Testing the largest local energy for a sextic potential in three dimensions

(a) A particle in three dimensions has H = −∇² + V with V = 2r⁶ (ħ²/2m = 1). E₀ is its lowest energy with angular momentum ℓ = 1. Writing ψ = rYf(r), with Y a spherical harmonic, makes f a radial function in 5 dimensions, with ∇²f = f″ + 4f′/r and weight r⁴. Let φ > 0 stand for f and have −φ′/φ = W, where W = r − 3r³/2. Prove or refute the claim E₀ ≤ sup Hφ/φ.
(b) E₀ is its lowest energy with angular momentum ℓ = 2. Writing ψ = r²Yf(r), with Y a spherical harmonic, makes f a radial function in 7 dimensions, with ∇²f = f″ + 6f′/r and weight r⁶. Let φ > 0 stand for f and have −φ′/φ = W, where W = 2r − 4r³. The rest is as in (a).

Bounds are rounded outwards (lower ones down, upper ones up). Gaps and percentages come from the rounded numbers as printed.

(a) The local energy is U = Hφ/φ = V + div W − W², where div W = W′ + 4W/r. Here
  div W = 5 − 21r²/2 and W² = 9r⁶/4 − 3r⁴ + r²
  U = −r⁶/4 + 3r⁴ − 23r²/2 + 5
  5 − U = r⁶/4 − 3r⁴ + 23r²/2 = (1/4)r²(r² − 6)² + 5r²/2 ≥ 0
so sup U ≤ 5. That would bound E₀ if φ were a trial state, but it is not normalizable.

The other half of Barta's inequality, E₀ ≥ inf U, holds for any other W too, and needs no decay. With W = ar, U = 2r⁶ − a²r² + 5a, and inf U is largest near a = 2.48. For W = 2r,
  div W = 10 and W² = 4r²
  U = 2r⁶ − 4r² + 10
  U − 31/4 = 2r⁶ − 4r² + 9/4 = 2r²(r² − 1)² + 4(r² − 3/4)² ≥ 0
so E₀ ≥ 31/4 = 7.75. That exceeds 5, so the claim is false.

Upper bound. The state f = e^(−ar²/2) has ⟨rⁿ⁺²⟩/⟨rⁿ⟩ = (n + 5)/(2a), and kinetic energy 5a/2. So ⟨H⟩ = 5a/2 + 315/(4a³), which has a minimum near a = 3.12, and a = 3 gives E₀ ≤ 15/2 + 35/12 = 125/12 < 10.42.

So 7.75 ≤ E₀ ≤ 10.42, a gap of 27% of the height above the bottom of the well. Numerically (uncertified) E₀ ≈ 10.067. On the same scale the lower bound misses it by 23%, and the upper by 3.5%.

(b) The local energy is U = Hφ/φ = V + div W − W², where div W = W′ + 6W/r. Here
  div W = 14 − 36r² and W² = 16r⁶ − 16r⁴ + 4r²
  U = −14r⁶ + 16r⁴ − 40r² + 14
  14 − U = 14r⁶ − 16r⁴ + 40r² = 14r²(r² − 4/7)² + 248r²/7 ≥ 0
so sup U ≤ 14. That would bound E₀ if φ were a trial state, but it is not normalizable.

With W = br² + a/r, U = 2r⁶ − b²r⁴ + (8b − 2ab)r + (5a − a²)/r², and inf U is largest near a = 0.431 and b = 2.59. For W = 5r²/2 + 1/(2r),
  div W = 20r + 5/(2r²) and W² = 25r⁴/4 + 5r/2 + 1/(4r²)
  U = 2r⁶ − 25r⁴/4 + 35r/2 + 9/(4r²)
  r²(U − 247/16) = 2r⁸ − 25r⁶/4 + 35r³/2 − 247r²/16 + 9/4 = (r − 3/4)²[r(r − 9/8)²(2r³ + 15r²/2 + 367r/32 + 165/16) + (2673/2048)(r − 3329/2673)² + 257365/684288] + (14045/13824)(r − 399/424)² ≥ 0
so E₀ ≥ 247/16 > 15.43. That exceeds 14, so the claim is false.

Upper bound. The state f = e^(−ar²/2) has ⟨rⁿ⁺²⟩/⟨rⁿ⟩ = (n + 7)/(2a), and kinetic energy 7a/2. So ⟨H⟩ = 7a/2 + 693/(4a³), which has a minimum near a = 3.49, and a = 7/2 gives E₀ ≤ 49/4 + 198/49 = 3193/196 < 16.30.

So 15.43 ≤ E₀ ≤ 16.30, a gap of 5.5% of the height above the bottom of the well. Numerically (uncertified) E₀ ≈ 15.881. On the same scale the lower bound misses it by 2.8%, and the upper by 2.6%.